Example 1. Bounds on the energy as Ti–N4 changes: Ti(NH)₂⁻ (doublet), in the valence orbitals of 6-31G

Ti(NH)₂⁻, linear at the metal. Its nuclei are fixed at these points, in Å:
Ti 0 0 0
N2 0 0 1.72
H3 0 0 2.74
N4 0 0 −1.72
H5 0 0 −2.74
We keep 17 electrons in 16 localized ROHF/6-31G valence orbitals of the doublet, freeze 22 core electrons and leave out everything beyond the span of the intrinsic atomic orbitals (built on a minimal ANO-RCC basis, with no 4p shell on Ti). They are 8 filled, 1 half filled and 7 empty valence. We vary Ti–N4, and find the orbitals anew at each point.

At each point H is the Hamiltonian in those orbitals, defined by its integrals rounded to doubles, and E₀ is its lowest doublet energy, in this finite basis and not the continuum. Energies are in millihartree, measured from −958.28332 hartree. Hartree–Fock means the solution that our iterations reach, which need not be the lowest. Bounds are proved, rounding errors included, and other numbers are only computed. The bounds are rounded outwards, and the windows between them come from the printed numbers. A solve can stop short of its optimum, usually by under 0.1 millihartree, so two solves of the same program can differ slightly.

A lower bound L comes from a semidefinite program that writes H − L as a sum of squares, plus terms that vanish at this electron number and spin. The P, Q and G conditions supply the squares O†O in which O is a sum of terms a_p a_q (P), of terms a†_p a†_q (Q), or of terms a†_p a_q and a constant (G). The T2′ condition supplies (C + u)†(C + u) + (C + v)(C + v)†, whose three-body parts cancel. Here C is a sum of cubic terms a†_p a_q a_r, and u and v are sums of single annihilators. The T1 condition supplies C†C + CC† with C a sum of terms a_p a_q a_r. We take the state with S_z = S, and call cubic terms doublet or quartet as they change S_z by ½ or 3/2. The quartet part of T2′ has no u or v, so it is plain T2. The dual program minimizes the energy over one- and two-electron density matrices that give the vanishing terms a zero mean and no allowed square a negative one. No real state need have these relaxed density matrices. A square's mean is a quadratic form in its coefficients, so each condition says that this form's matrix has no negative eigenvalue. To write it, we normal-order the terms with respect to Hartree–Fock, and count distinct products of spin-orbital operators as orthonormal.

In the tables of lower bounds, each row adds its own conditions to P, Q and G. T2′ there means its doublet part. Some rows restrict the index triples pqr of C, but not u and v. Occupied means filled or half filled in Hartree–Fock. Before the bound comes the lowest eigenvalue of the added matrix at the relaxed density matrices of P, Q and G (in the last row, of T1 and the T2 quartet at those of T2′), in thousandths. A negative eigenvalue is a violation, and any above −0.05 is shown as 0. The charge is the net charge of N4 and H5, from intrinsic atomic orbitals (built on a minimal ANO-RCC basis, with no 4p shell on Ti), with each outer orbital counted on its own atom.

Upper bounds come from selected-CI trial states of up to about a million determinants. For each state we try two or more choices of orbitals and starting point, suggested by a rough solve with the whole T2′ doublet, and keep the most promising. The number in brackets after each upper bound is the state's second-order perturbation correction, which estimates how far the bound is from the truth, unless the search has missed a lower state. Where a second-order correction has too many terms to sum, we estimate it from a random sample of them. After the rough solve, each solve starts near the trial state's density matrices or from an earlier solution, so a relaxed value that hardly affects the lower bound can stay too close to the trial state's.

To gauge the correlation, we look at some of the strongest pair excitations, which move both electrons of a filled orbital i to an empty one a. Each couples to Hartree–Fock by K = (ia|ia) and lies Δ above it, so mixing in that one alone changes the energy by Δ/2 − √(Δ²/4 + K²). We also test some standard approximations, for the same H, against the bounds, and round them towards the bounds. The Hartree–Fock and coupled-cluster equations have several solutions, and we give the ones that our iterations reach. Our Hartree–Fock solution need not be the lowest, and the approximations' errors depend on it. A leading U means that the method starts from unrestricted Hartree–Fock. Such a method mixes spins, so it may describe a lower state of another spin. We seek an unrestricted Hartree–Fock solution from ten random starts, go on with the most promising, and give it wherever it converges to more than 0.1 below the restricted one. We discard a search that doesn't converge, even if it has already gone far lower.

At 1.72 Å.
Hartree–Fock gives 0.0, and unrestricted −0.8 with ⟨S²⟩ = 0.75.
Pair excitations: σ(N4–H5) → σ*(N4–H5) has K = 177 and Δ = 1814, which give −17.1; πy(Ti–N4) → πy*(N2–Ti–N4) has K = 75 and Δ = 997, which give −5.6.
Approximations: MP2 −124.5, CCSD −133.3, CCSD(T) −146.2, UMP2 −124.1, UCCSD −133.3, UCCSD(T) −146.2.
The trial state has the natural occupations …, 1.96, 1.96, 0.99, 0.07, 0.07, … and the charge −0.99, and gives E₀ ≤ −145.8 (0.00).
conditions | T2′ triples | lowest eigenvalue | E₀ ≥ | window | relaxed charge
P, Q and G alone | 0 | – | −188.4 | 42.6 | −0.94
T2 quartet | – | −12.6 | −174.1 | 28.3 | −0.95
T2′ with a repeated index | 736 | −12.8 | −177.4 | 31.6 | −0.96
T2′ in full | 4096 | −40.9 | −147.7 | 1.9 | −0.99
T2′, T1 and the T2 quartet | – | 0 | −147.7 | 1.9 | −0.99
Too high: MP2 by at least 21.3, CCSD by at least 12.5, UMP2 by at least 21.7 and UCCSD by at least 12.5. Between the bounds or within 0.1 of them: CCSD(T) and UCCSD(T).

At 2.00 Å, where the nuclei that differ from the full geometry above are at N4 0 0 −2; H5 0 0 −3.02.
Hartree–Fock gives 24.1, and unrestricted −0.2 with ⟨S²⟩ = 0.76.
Pair excitations: σ(N2–H3) → σ*(N2–H3) has K = 176 and Δ = 1812, which give −16.9; σ(N4–H5) → σ*(N4–H5) has K = 175 and Δ = 1815, which give −16.7.
Approximations: MP2 −99.2, CCSD −109.4, CCSD(T) −124.4, UMP2 −95.6, UCCSD −107.1, UCCSD(T) −117.5.
The trial state has the natural occupations …, 1.95, 1.95, 0.99, 0.08, 0.08, … and the charge −1.16, and gives E₀ ≤ −124.5 (0.00).
conditions | T2′ triples | lowest eigenvalue | E₀ ≥ | window | relaxed charge
P, Q and G alone | 0 | – | −169.9 | 45.4 | −1.13
T2 quartet | – | −13.8 | −156.5 | 32.0 | −1.14
T2′ with a repeated index | 736 | −13.1 | −159.2 | 34.7 | −1.15
T2′ in full | 4096 | −45.1 | −127.2 | 2.7 | −1.16
T2′, T1 and the T2 quartet | – | −0.1 | −127.2 | 2.7 | −1.16
Too high: MP2 by at least 25.3, CCSD by at least 15.1, CCSD(T) by at least 0.1, UMP2 by at least 28.9, UCCSD by at least 17.4 and UCCSD(T) by at least 7.0.

At 2.40 Å, where the nuclei that differ from the full geometry above are at N4 0 0 −2.4; H5 0 0 −3.42.
Hartree–Fock gives 118.5, and unrestricted 82.6 with ⟨S²⟩ = 0.77.
Pair excitations: σ(N2–H3) → σ*(N2–H3) has K = 175 and Δ = 1813, which give −16.7; σ(N4–H5) → σ*(N4–H5) has K = 173 and Δ = 1799, which give −16.5.
Approximations: MP2 −5.3, CCSD −16.7, CCSD(T) −33.8, UMP2 −20.1, UCCSD −30.1, UCCSD(T) −43.3.
The trial state has the natural occupations …, 1.94, 1.94, 1.00, 0.07, 0.07, … and the charge −1.44, and gives E₀ ≤ −42.8 (0.00).
conditions | T2′ triples | lowest eigenvalue | E₀ ≥ | window | relaxed charge
P, Q and G alone | 0 | – | −95.0 | 52.2 | −1.25
T2 quartet | – | −18.4 | −82.5 | 39.7 | −1.26
T2′ with a repeated index | 736 | −16.7 | −84.8 | 42.0 | −1.26
T2′ in full | 4096 | −68.2 | −48.2 | 5.4 | −1.34
T2′, T1 and the T2 quartet | – | −3.3 | −47.6 | 4.8 | −1.39
Too high: MP2 by at least 37.5, CCSD by at least 26.1, CCSD(T) by at least 9.0, UMP2 by at least 22.7 and UCCSD by at least 12.7. Between the bounds or within 0.1 of them: UCCSD(T).

At 2.85 Å, where the nuclei that differ from the full geometry above are at N4 0 0 −2.85; H5 0 0 −3.87.
Hartree–Fock gives 220.5, and unrestricted 180.3 with ⟨S²⟩ = 0.81.
Pair excitations: σ(N2–H3) → σ*(N2–H3) has K = 174 and Δ = 1812, which give −16.6; σ(N4–H5) → σ*(N4–H5) has K = 172 and Δ = 1790, which give −16.4.
Approximations: MP2 90.6, CCSD 80.0, CCSD(T) 60.3, UMP2 70.0, UCCSD 60.7, UCCSD(T) 45.5.
The trial state has the natural occupations …, 1.61, 1.39, 0.99, 0.61, 0.39, … and the charge −0.92, and gives E₀ ≤ 34.6 (−0.07).
conditions | T2′ triples | lowest eigenvalue | E₀ ≥ | window | relaxed charge
P, Q and G alone | 0 | – | −17.7 | 52.3 | −1.19
T2 quartet | – | −23.6 | −6.6 | 41.2 | −1.17
T2′ with a repeated index | 736 | −17.8 | −8.4 | 43.0 | −1.19
T2′ in full | 4096 | −68.4 | 24.4 | 10.2 | −1.12
T2′, T1 and the T2 quartet | – | −15.1 | 25.8 | 8.8 | −1.08
Too high: MP2 by at least 56.0, CCSD by at least 45.4, CCSD(T) by at least 25.7, UMP2 by at least 35.4, UCCSD by at least 26.1 and UCCSD(T) by at least 10.9.

At 3.45 Å, where the nuclei that differ from the full geometry above are at N4 0 0 −3.45; H5 0 0 −4.47.
Hartree–Fock gives 143.8, and unrestricted 105.5 with ⟨S²⟩ = 1.76.
Pair excitations: σ(N2–H3) → σ*(N2–H3) has K = 174 and Δ = 1774, which give −16.9; σ(N4–H5) → σ*(N4–H5) has K = 172 and Δ = 1809, which give −16.2.
Approximations: MP2 23.9, UMP2 9.3, UCCSD −19.3, UCCSD(T) −35.2. Our CCSD iterations don't converge.
The trial state has the natural occupations …, 1.94, 1.00, 1.00, 0.99, 0.06, … and the charge −0.95, and gives E₀ ≤ −35.0 (0.00).
conditions | T2′ triples | lowest eigenvalue | E₀ ≥ | window | relaxed charge
P, Q and G alone | 0 | – | −75.3 | 40.3 | −0.73
T2 quartet | – | −21.6 | −68.6 | 33.6 | −0.73
T2′ with a repeated index | 736 | −22.2 | −66.3 | 31.3 | −0.74
T2′ in full | 4096 | −53.1 | −46.6 | 11.6 | −0.73
T2′, T1 and the T2 quartet | – | −18.3 | −45.9 | 10.9 | −0.74
Too high: MP2 by at least 58.9, UMP2 by at least 44.3 and UCCSD by at least 15.7. Between the bounds or within 0.1 of them: UCCSD(T).

At 4.20 Å, where the nuclei that differ from the full geometry above are at N4 0 0 −4.2; H5 0 0 −5.22.
Hartree–Fock gives 174.5, and unrestricted 134.1 with ⟨S²⟩ = 1.76.
Pair excitations: σ(N2–H3) → σ*(N2–H3) has K = 173 and Δ = 1771, which give −16.7; σ(N4–H5) → σ*(N4–H5) has K = 171 and Δ = 1808, which give −16.0.
Approximations: MP2 46.2, UMP2 30.7, UCCSD 5.0, UCCSD(T) −12.3. Our CCSD iterations don't converge.
The trial state has the natural occupations …, 1.93, 1.00, 1.00, 0.99, 0.07, … and the charge −0.98, and gives E₀ ≤ −12.4 (−0.01).
conditions | T2′ triples | lowest eigenvalue | E₀ ≥ | window | relaxed charge
P, Q and G alone | 0 | – | −64.3 | 51.9 | −0.67
T2 quartet | – | −23.1 | −57.9 | 45.5 | −0.67
T2′ with a repeated index | 736 | −26.5 | −55.5 | 43.1 | −0.67
T2′ in full | 4096 | −47.1 | −37.6 | 25.2 | −0.65
T2′, T1 and the T2 quartet | – | −28.6 | −36.6 | 24.2 | −0.66
Too high: MP2 by at least 58.6, UMP2 by at least 43.1, UCCSD by at least 17.4 and UCCSD(T) by at least 0.1.

The best bounds put the energy relative to 1.72 Å in these intervals.
point | at least | at most
2.00 Å | 18.6 | 23.2
2.40 Å | 98.2 | 104.9
2.85 Å | 171.6 | 182.3
3.45 Å | 99.9 | 112.7
4.20 Å | 109.2 | 135.3
They prove that 1.72 Å is the lowest of these points. They also prove a barrier along this path, since 2.85 Å lies above a point on each side of it. Another path may be lower.

Example 2. Bounds on the energy as the distance changes: MgN⁻ at 1.71 Å (triplet), in cc-pVDZ

The definitions and methods carry over from above, with every symbol now referring to this example.

MgN⁻, with its nuclei 1.71 Å apart along z. We keep 8 electrons in 26 localized ROHF/cc-pVDZ orbitals of the triplet, and freeze 12 core electrons. They are 3 filled, 2 half filled, 3 empty valence and 18 outer. We vary the distance, and find the orbitals anew at each point.

At each point H is the Hamiltonian in those orbitals, defined by its integrals rounded to doubles, and E₀ is its lowest triplet energy, in this finite basis and not the continuum. Energies are in millihartree, measured from −253.93518 hartree.

In the tables of lower bounds, each row adds its own conditions to P, Q and G. Occupied means filled or half filled in Hartree–Fock, and outer orbitals are the empty ones beyond the valence shells. Before the bound comes the lowest eigenvalue of the added matrix at the relaxed density matrices of P, Q and G, in thousandths. The charge is the net charge of N, from intrinsic atomic orbitals (built on a minimal ANO-RCC basis, with the valence p shell on Mg), with each outer orbital counted on its own atom.

Our Hartree–Fock solution need not be the lowest, and the approximations' errors depend on it.

At 1.51 Å.
Hartree–Fock gives 77.3, and unrestricted 69.4 with ⟨S²⟩ = 2.32.
Pair excitations: s(Mg) → py(Mg) has K = 48 and Δ = 371, which give −6.1; s(Mg) → px(Mg) has K = 45 and Δ = 384, which give −5.2.
Approximations: MP2 −58.4, CCSD −92.3, CCSD(T) −97.6, UMP2 −55.9, UCCSD −91.9, UCCSD(T) −97.3.
The trial state has the natural occupations …, 1.85, 1.85, 1.04, 0.94, 0.13, 0.13, … and the charge −0.49, and gives E₀ ≤ −100.9 (−0.17).
conditions | T2′ triples | lowest eigenvalue | E₀ ≥ | window | relaxed charge
P, Q and G alone | 0 | – | −158.9 | 58.0 | −0.45
T1 | – | −19.3 | −155.7 | 54.8 | −0.45
T2 quartet | – | −17.5 | −148.6 | 47.7 | −0.45
T2′ with q or r occupied | 6110 | −28.1 | −111.9 | 11.0 | −0.47
T2′ in full | 17576 | −39.5 | −106.6 | 5.7 | −0.48
Too high: MP2 by at least 42.5, CCSD by at least 8.6, CCSD(T) by at least 3.3, UMP2 by at least 45.0, UCCSD by at least 9.0 and UCCSD(T) by at least 3.6.

At 1.71 Å.
Hartree–Fock gives 0.0, and unrestricted −10.1 with ⟨S²⟩ = 2.34.
Pair excitations: s(Mg) → py(Mg) has K = 49 and Δ = 357, which give −6.6; s(Mg) → px(Mg) has K = 46 and Δ = 370, which give −5.6.
Approximations: MP2 −137.2, CCSD −171.5, CCSD(T) −177.4, UMP2 −133.9, UCCSD −168.6, UCCSD(T) −175.5.
The trial state has the natural occupations …, 1.88, 1.85, 1.03, 0.98, 0.11, 0.06, … and the charge −0.48, and gives E₀ ≤ −180.6 (−0.19).
conditions | T2′ triples | lowest eigenvalue | E₀ ≥ | window | relaxed charge
P, Q and G alone | 0 | – | −236.8 | 56.2 | −0.44
T1 | – | −18.9 | −233.9 | 53.3 | −0.44
T2 quartet | – | −11.0 | −226.3 | 45.7 | −0.43
T2′ with q or r occupied | 6110 | −30.6 | −190.5 | 9.9 | −0.46
T2′ in full | 17576 | −46.4 | −185.1 | 4.5 | −0.47
Too high: MP2 by at least 43.4, CCSD by at least 9.1, CCSD(T) by at least 3.2, UMP2 by at least 46.7, UCCSD by at least 12.0 and UCCSD(T) by at least 5.1.

At 1.95 Å.
Hartree–Fock gives −26.2, and unrestricted −46.3 with ⟨S²⟩ = 2.35.
Pair excitations: s(Mg) → py(Mg) has K = 50 and Δ = 339, which give −7.2; s(Mg) → px(Mg) has K = 48 and Δ = 352, which give −6.4.
Approximations: MP2 −164.4, CCSD −197.7, CCSD(T) −203.8, UMP2 −168.7, UCCSD −199.1, UCCSD(T) −202.4.
The trial state has the natural occupations …, 1.86, 1.84, 1.04, 0.98, 0.13, 0.06, … and the charge −0.46, and gives E₀ ≤ −207.3 (−0.22).
conditions | T2′ triples | lowest eigenvalue | E₀ ≥ | window | relaxed charge
P, Q and G alone | 0 | – | −264.0 | 56.7 | −0.42
T1 | – | −19.1 | −261.3 | 54.0 | −0.42
T2 quartet | – | −17.0 | −253.7 | 46.4 | −0.42
T2′ with q or r occupied | 6110 | −34.5 | −218.1 | 10.8 | −0.44
T2′ in full | 17576 | −52.8 | −212.2 | 4.9 | −0.44
Too high: MP2 by at least 42.9, CCSD by at least 9.6, CCSD(T) by at least 3.5, UMP2 by at least 38.6, UCCSD by at least 8.2 and UCCSD(T) by at least 4.9.

At 2.25 Å.
Hartree–Fock gives −22.5, and unrestricted −47.6 with ⟨S²⟩ = 2.31.
Pair excitations: s(Mg) → py(Mg) has K = 52 and Δ = 318, which give −8.3; s(Mg) → px(Mg) has K = 49 and Δ = 330, which give −7.1.
Approximations: MP2 −160.6, CCSD −192.7, CCSD(T) −198.8, UMP2 −170.9, UCCSD −202.6, UCCSD(T) −205.7.
The trial state has the natural occupations …, 1.95, 1.85, 0.99, 0.99, 0.06, 0.06, … and the charge −0.54, and gives E₀ ≤ −206.7 (−0.07).
conditions | T2′ triples | lowest eigenvalue | E₀ ≥ | window | relaxed charge
P, Q and G alone | 0 | – | −260.6 | 53.9 | −0.40
T1 | – | −18.5 | −258.0 | 51.3 | −0.41
T2 quartet | – | −21.2 | −250.4 | 43.7 | −0.40
T2′ with q or r occupied | 6110 | −38.1 | −216.3 | 9.6 | −0.45
T2′ in full | 17576 | −55.1 | −209.7 | 3.0 | −0.48
Too high: MP2 by at least 46.1, CCSD by at least 14.0, CCSD(T) by at least 7.9, UMP2 by at least 35.8, UCCSD by at least 4.1 and UCCSD(T) by at least 1.0.

At 2.60 Å.
Hartree–Fock gives −5.6, and unrestricted −32.5 with ⟨S²⟩ = 2.34.
Pair excitations: s(Mg) → py(Mg) has K = 53 and Δ = 300, which give −9.1; s(Mg) → px(Mg) has K = 51 and Δ = 310, which give −8.2.
Approximations: MP2 −142.4, CCSD −174.7, CCSD(T) −181.0, UMP2 −155.6, UCCSD −188.9, UCCSD(T) −192.1.
The trial state has the natural occupations …, 1.92, 1.84, 0.99, 0.99, 0.08, 0.06, … and the charge −0.51, and gives E₀ ≤ −193.5 (−0.05).
conditions | T2′ triples | lowest eigenvalue | E₀ ≥ | window | relaxed charge
P, Q and G alone | 0 | – | −244.5 | 51.0 | −0.39
T1 | – | −20.5 | −241.9 | 48.4 | −0.39
T2 quartet | – | −22.4 | −234.7 | 41.2 | −0.38
T2′ with q or r occupied | 6110 | −37.6 | −203.3 | 9.8 | −0.43
T2′ in full | 17576 | −59.0 | −196.4 | 2.9 | −0.46
Too high: MP2 by at least 51.1, CCSD by at least 18.8, CCSD(T) by at least 12.5, UMP2 by at least 37.9, UCCSD by at least 4.6 and UCCSD(T) by at least 1.4.

At 3.05 Å.
Hartree–Fock gives 15.1, and unrestricted −25.0 with ⟨S²⟩ = 3.05.
Pair excitations: s(Mg) → py(Mg) has K = 54 and Δ = 286, which give −9.9; s(Mg) → px(Mg) has K = 52 and Δ = 294, which give −8.9.
Approximations: MP2 −119.5, CCSD −154.8, CCSD(T) −162.6, UMP2 −123.1, UCCSD −158.5, UCCSD(T) −162.4.
The trial state has the natural occupations …, 1.89, 1.81, 0.99, 0.99, 0.15, 0.06, … and the charge −0.44, and gives E₀ ≤ −177.1 (−0.04).
conditions | T2′ triples | lowest eigenvalue | E₀ ≥ | window | relaxed charge
P, Q and G alone | 0 | – | −227.3 | 50.2 | −0.37
T1 | – | −21.8 | −224.3 | 47.2 | −0.37
T2 quartet | – | −19.9 | −218.0 | 40.9 | −0.36
T2′ with q or r occupied | 6110 | −32.2 | −189.3 | 12.2 | −0.37
T2′ in full | 17576 | −61.3 | −181.6 | 4.5 | −0.39
Too high: MP2 by at least 57.6, CCSD by at least 22.3, CCSD(T) by at least 14.5, UMP2 by at least 54.0, UCCSD by at least 18.6 and UCCSD(T) by at least 14.7.

At 3.60 Å.
Hartree–Fock gives 32.8, and unrestricted −26.0 with ⟨S²⟩ = 3.04.
Pair excitations: s(Mg) → py(Mg) has K = 55 and Δ = 278, which give −10.5; s(Mg) → px(Mg) has K = 54 and Δ = 283, which give −10.0.
Approximations: MP2 −99.1, CCSD −144.7, CCSD(T) −156.7, UMP2 −121.3, UCCSD −151.8, UCCSD(T) −153.7.
The trial state has the natural occupations …, 1.87, 1.69, 0.99, 0.99, 0.29, 0.05, … and the charge −0.33, and gives E₀ ≤ −165.8 (−0.02).
conditions | T2′ triples | lowest eigenvalue | E₀ ≥ | window | relaxed charge
P, Q and G alone | 0 | – | −216.2 | 50.4 | −0.36
T1 | – | −21.7 | −212.6 | 46.8 | −0.34
T2 quartet | – | −18.8 | −207.6 | 41.8 | −0.34
T2′ with q or r occupied | 6110 | −31.0 | −181.7 | 15.9 | −0.32
T2′ in full | 17576 | −59.6 | −174.0 | 8.2 | −0.32
Too high: MP2 by at least 66.7, CCSD by at least 21.1, CCSD(T) by at least 9.1, UMP2 by at least 44.5, UCCSD by at least 14.0 and UCCSD(T) by at least 12.1.

The best bounds put the energy relative to 1.71 Å in these intervals.
point | at least | at most
1.51 Å | 74.0 | 84.2
1.95 Å | −31.6 | −22.2
2.25 Å | −29.1 | −21.6
2.60 Å | −15.8 | −8.4
3.05 Å | −1.0 | 8.0
3.60 Å | 6.6 | 19.3
They prove that the lowest of these points is 1.95 Å or 2.25 Å, but don't decide which.